A sum of squares for spinless fermions on a graph of six sites and eight bonds

The c are fermion operators, and n = c†c. There are N particles. Enclose the lowest eigenvalue E₀ of
  (a) H = n₁n₂ + n₁n₃ + n₂n₄ + n₂n₅ + n₃n₄ + n₃n₅ + n₄n₆ + n₅n₆ − (c†₁c₂ + c†₁c₃ + c†₂c₄ + c†₂c₅ + c†₃c₄ + c†₃c₅ + c†₄c₆ + c†₅c₆ + h.c.); N = 2
  (b) H = 3n₁n₂ + 3n₁n₃ + 3n₂n₄ + 3n₂n₅ + 3n₃n₄ + 3n₃n₅ + 3n₄n₆ + 3n₅n₆ − (2c†₁c₂ + 2c†₁c₃ + 2c†₂c₄ + 2c†₂c₅ + 2c†₃c₄ + 2c†₃c₅ + 2c†₄c₆ + 2c†₅c₆ + h.c.); N = 4

Bounds are rounded outwards (lower ones down, upper ones up). Unless stated otherwise, percentages come from the rounded numbers as printed.

(a) The aim is to write the energy as a constant plus squares A†A, whose means cannot be negative. H is unchanged by complex conjugation and the site permutations (1 6)(2 4 3 5) and (2 3). Average the ground state over the group that these generate, and write ≃ between operators that then have equal means. Then H ≃ −8c†₁c₂ − 8c†₂c₄ + 4n₁n₂ + 4n₂n₄. Take
  A₁ = 2c₂ + 7c₃ − 8c₄ − 9c₅ + 11c₆ − 2n₁c₂
    A₁†A₁ = 4n₂ + 49n₃ + 64n₄ + 81n₅ + 121n₆ − 4n₁n₂ + (14c†₂c₃ − 16c†₂c₄ − 18c†₂c₅ + 22c†₂c₆ − 56c†₃c₄ − 63c†₃c₅ + 77c†₃c₆ + 72c†₄c₅ − 88c†₄c₆ − 99c†₅c₆ − 14n₁c†₂c₃ + 16n₁c†₂c₄ + 18n₁c†₂c₅ − 22n₁c†₂c₆ + h.c.) ≃ 121n₁ + 198n₂ − 374c†₁c₂ + 198c†₁c₄ + 172c†₂c₃ − 306c†₂c₄ − 4n₁n₂ − 28n₁c†₂c₃ + 68n₁c†₂c₄ − 44n₁c†₂c₆
  A₂ = 9c†₁ + 8c†₂ + 7c†₃ + 6c†₄ + 5c†₅ − n₆c†₄ − n₆c†₅
    A₂†A₂ = 255 − 81n₁ − 64n₂ − 49n₃ − 36n₄ − 25n₅ − 20n₆ + 11n₄n₆ + 9n₅n₆ − (72c†₁c₂ + 63c†₁c₃ + 54c†₁c₄ + 45c†₁c₅ + 56c†₂c₃ + 48c†₂c₄ + 40c†₂c₅ + 42c†₃c₄ + 35c†₃c₅ + 30c†₄c₅ − 9n₆c†₁c₄ − 9n₆c†₁c₅ − 8n₆c†₂c₄ − 8n₆c†₂c₅ − 7n₆c†₃c₄ − 7n₆c†₃c₅ − 10n₆c†₄c₅ + h.c.) ≃ 255 − 101n₁ − 174n₂ − 270c†₁c₂ − 198c†₁c₄ − 172c†₂c₃ − 330c†₂c₄ + 20n₁n₂ + 20n₁c†₂c₃ + 60n₁c†₂c₄ + 36n₁c†₂c₆
  A₃ = c†₃c₅ − 4n₁n₃
    A₃†A₃ = n₅ + 16n₁n₃ − n₃n₅ − (4n₁c†₃c₅ + h.c.) ≃ n₂ + 16n₁n₂ − n₂n₄ − 8n₁c†₂c₄
  (Σn − 2) ≃ −2 + 2n₁ + 4n₂, whose mean is 0
Let W = A₁†A₁ + A₂†A₂ + 16A₃†A₃ − 10(Σn − 2), and compare it with the energy term by term:
operator | coefficient in W | in 80H
c†₁c₂ | −374 − 270 = −644 | −640
c†₂c₄ | −306 − 330 = −636 | −640
n₁n₂ | −4 + 20 + 16·16 = 272 | 320
n₂n₄ | 16·(−1) = −16 | 320
n₂ | 198 − 174 + 16 − 10·4 = 0 | 0
c†₁c₄ | 198 − 198 = 0 | 0
c†₂c₃ | 172 − 172 = 0 | 0
n₁c†₂c₃ | −28 + 20 = −8 | 0
n₁c†₂c₄ | 68 + 60 + 16·(−8) = 0 | 0
n₁ | 121 − 101 − 10·2 = 0 | 0
n₁c†₂c₆ | −44 + 36 = −8 | 0
1 | 255 − 10·(−2) = 275 | 0
So 80H ≃ W − 275 + 4c†₁c₂ − 4c†₂c₄ + 48n₁n₂ + 336n₂n₄ + 8n₁c†₂c₃ + 8n₁c†₂c₆. As ⟨W⟩ ≥ 0 and products of n's have means in [0, 1] and the other terms in [−½, ½], E₀ ≥ (−275 − 2 − 2 − 4 − 4)/80 = −3.5875.

For an upper bound, fill the orthogonal orbitals (−3, −1, −1, 1, 1, 3) and (1, 1, 1, 1, 1, 1). Then γᵢⱼ = ⟨c†ᵢcⱼ⟩ is the sum of vᵢvⱼ/|v|² over the orbitals v, so γ₁₁ = γ₆₆ = 19/33, γ₂₂ = γ₃₃ = γ₄₄ = γ₅₅ = 7/33, γ₁₂ = γ₁₃ = γ₄₆ = γ₅₆ = 10/33, γ₂₄ = γ₂₅ = γ₃₄ = γ₃₅ = 4/33. By Wick's theorem, ⟨nᵢnⱼ⟩ = γᵢᵢγⱼⱼ − γᵢⱼ², so ⟨n₁n₂⟩ = ⟨n₁n₃⟩ = ⟨n₂n₄⟩ = ⟨n₂n₅⟩ = ⟨n₃n₄⟩ = ⟨n₃n₅⟩ = ⟨n₄n₆⟩ = ⟨n₅n₆⟩ = 1/33. This gives −8·(10/33) − 8·(4/33) = −112/33 from the hopping and 8·(1/33) = 8/33 from the interaction. So ⟨H⟩ = −104/33 ≤ −3.1515.

Hence −3.5875 ≤ E₀ ≤ −3.1515, a gap of 13% of the energy that the trial state gains by hopping (3.394). Numerically (uncertified) E₀ ≈ −3.1755, so the lower bound has 94% of the slack. Of the unrounded lower bound's slack in the ground state, in shares rounded to add up, the squares in turn hold 8%, 7%, 8%, and the leftover terms 77%.

(b) Average as before. Then H ≃ −16c†₁c₂ − 16c†₂c₄ + 12n₁n₂ + 12n₂n₄. Take
  A₁ = 2c₁ − 6c₂ − 3c₃ + 4c₄ + 4c₅ − 5c₆ + 8n₃c₄ + n₄c₆
    A₁†A₁ = 4n₁ + 36n₂ + 9n₃ + 16n₄ + 16n₅ + 25n₆ + 128n₃n₄ − 9n₄n₆ − (12c†₁c₂ + 6c†₁c₃ − 8c†₁c₄ − 8c†₁c₅ + 10c†₁c₆ − 18c†₂c₃ + 24c†₂c₄ + 24c†₂c₅ − 30c†₂c₆ + 12c†₃c₄ + 12c†₃c₅ − 15c†₃c₆ − 16c†₄c₅ + 20c†₄c₆ + 20c†₅c₆ − 16n₃c†₁c₄ + 48n₃c†₂c₄ − 32n₃c†₄c₅ + 40n₃c†₄c₆ − 2n₄c†₁c₆ + 6n₄c†₂c₆ + 3n₄c†₃c₆ − 4n₄c†₅c₆ + h.c.) ≃ 29n₁ + 77n₂ − 116c†₁c₂ + 122c†₁c₄ − 20c†₁c₆ + 68c†₂c₃ − 144c†₂c₄ − 9n₁n₂ + 128n₂n₄ + 8n₂c†₁c₃ + 14n₂c†₁c₄ + 4n₂c†₁c₆ − 96n₂c†₃c₄ − 80n₄c†₁c₂ + 64n₄c†₂c₃
  A₂ = c†₁ − 4c†₂ − 4c†₃ − 7c†₄ − 12c†₅ − 10c†₆ + 4n₂c†₅
    A₂†A₂ = 326 − n₁ − 96n₂ − 16n₃ − 49n₄ − 144n₅ − 100n₆ + 80n₂n₅ + (4c†₁c₂ + 4c†₁c₃ + 7c†₁c₄ + 12c†₁c₅ + 10c†₁c₆ − 16c†₂c₃ − 28c†₂c₄ − 32c†₂c₅ − 40c†₂c₆ − 28c†₃c₄ − 48c†₃c₅ − 40c†₃c₆ − 84c†₄c₅ − 70c†₄c₆ − 120c†₅c₆ − 4n₂c†₁c₅ + 16n₂c†₃c₅ + 28n₂c†₄c₅ + 40n₂c†₅c₆ + h.c.) ≃ 326 − 101n₁ − 305n₂ − 364c†₁c₂ − 122c†₁c₄ + 20c†₁c₆ − 200c†₂c₃ − 272c†₂c₄ + 80n₂n₄ − 8n₂c†₁c₄ + 32n₂c†₃c₄ + 80n₄c†₁c₂ + 56n₄c†₂c₃
  A₃ = c†₂c†₃ + 5c†₂c†₄ − 3c†₃c†₄ (a Q condition, as squares of pairs c†c† are called)
    A₃†A₃ = 35 − 26n₂ − 10n₃ − 34n₄ + n₂n₃ + 25n₂n₄ + 9n₃n₄ + (15c†₂c₃ − 3c†₂c₄ − 5c†₃c₄ + 5n₂c†₃c₄ + 3n₃c†₂c₄ − 15n₄c†₂c₃ + h.c.) ≃ 35 − 70n₂ + 30c†₂c₃ − 16c†₂c₄ + n₂n₃ + 34n₂n₄ + 16n₂c†₃c₄ − 30n₄c†₂c₃
  A₄ = c†₅c†₆ (a Q condition)
    A₄†A₄ = 1 − n₅ − n₆ + n₅n₆ ≃ 1 − n₁ − n₂ + n₁n₂
  (Σn − 4) ≃ −4 + 2n₁ + 4n₂, whose mean is 0
Let W = A₁†A₁ + A₂†A₂ + 4A₃†A₃ + 368A₄†A₄ + 220(Σn − 4):
operator | in W | in 30H
c†₁c₂ | −116 − 364 = −480 | −480
c†₂c₄ | −144 − 272 + 4·(−16) = −480 | −480
n₁n₂ | −9 + 368 = 359 | 360
n₂n₄ | 128 + 80 + 4·34 = 344 | 360
n₁ | 29 − 101 + 368·(−1) + 220·2 = 0 | 0
c†₁c₄ | 122 − 122 = 0 | 0
c†₁c₆ | −20 + 20 = 0 | 0
n₂c†₁c₄ | 14 − 8 = 6 | 0
n₂c†₁c₆ | 4 | 0
n₂ | 77 − 305 + 4·(−70) + 368·(−1) + 220·4 = 4 | 0
c†₂c₃ | 68 − 200 + 4·30 = −12 | 0
n₂c†₃c₄ | −96 + 32 + 4·16 = 0 | 0
n₄c†₂c₃ | 64 + 56 + 4·(−30) = 0 | 0
n₂c†₁c₃ | 8 | 0
n₄c†₁c₂ | −80 + 80 = 0 | 0
n₂n₃ | 4 | 0
1 | 326 + 4·35 + 368 + 220·(−4) = −46 | 0
So 30H ≃ W + 46 − 4n₂ + 12c†₂c₃ + n₁n₂ − 4n₂n₃ + 16n₂n₄ − 8n₂c†₁c₃ − 6n₂c†₁c₄ − 4n₂c†₁c₆. Thus E₀ ≥ (46 − 4 − 6 − 4 − 4 − 3 − 2)/30 = 23/30 ≥ 0.7666.

For an upper bound, take the state (unnormalized; a ket lists its sites' occupations, and its own creation operators stand in the order of those sites):
  |111100⟩ + |111010⟩ + 5|111001⟩ + 2|110101⟩ + 2|110011⟩ − 2|101101⟩ − 2|101011⟩ − |011101⟩ − |011011⟩ on sites 1, 2, 3, 4, 5 and 6, with ⟨c†₁c₂⟩ = ⟨c†₁c₃⟩ = 4/45, ⟨c†₂c₄⟩ = ⟨c†₂c₅⟩ = ⟨c†₃c₄⟩ = ⟨c†₃c₅⟩ = 2/9, ⟨c†₄c₆⟩ = ⟨c†₅c₆⟩ = 1/9, ⟨n₁n₂⟩ = ⟨n₁n₃⟩ = 7/9, ⟨n₂n₄⟩ = ⟨n₂n₅⟩ = ⟨n₃n₄⟩ = ⟨n₃n₅⟩ = 2/15, ⟨n₄n₆⟩ = ⟨n₅n₆⟩ = 1/5
This gives −8·(4/45) − 16·(2/9) − 8·(1/9) = −232/45 from the hopping and 6·(7/9) + 12·(2/15) + 6·(1/5) = 112/15 from the interaction. So ⟨H⟩ = 104/45 ≤ 2.3112.

Hence 0.7666 ≤ E₀ ≤ 2.3112, a gap of 30% of the energy that the trial state gains by hopping (5.156). Numerically E₀ ≈ 2.2820, so the lower bound has 98% of the slack. The squares hold 20%, 10%, 11%, 10%, and the leftover terms 49%.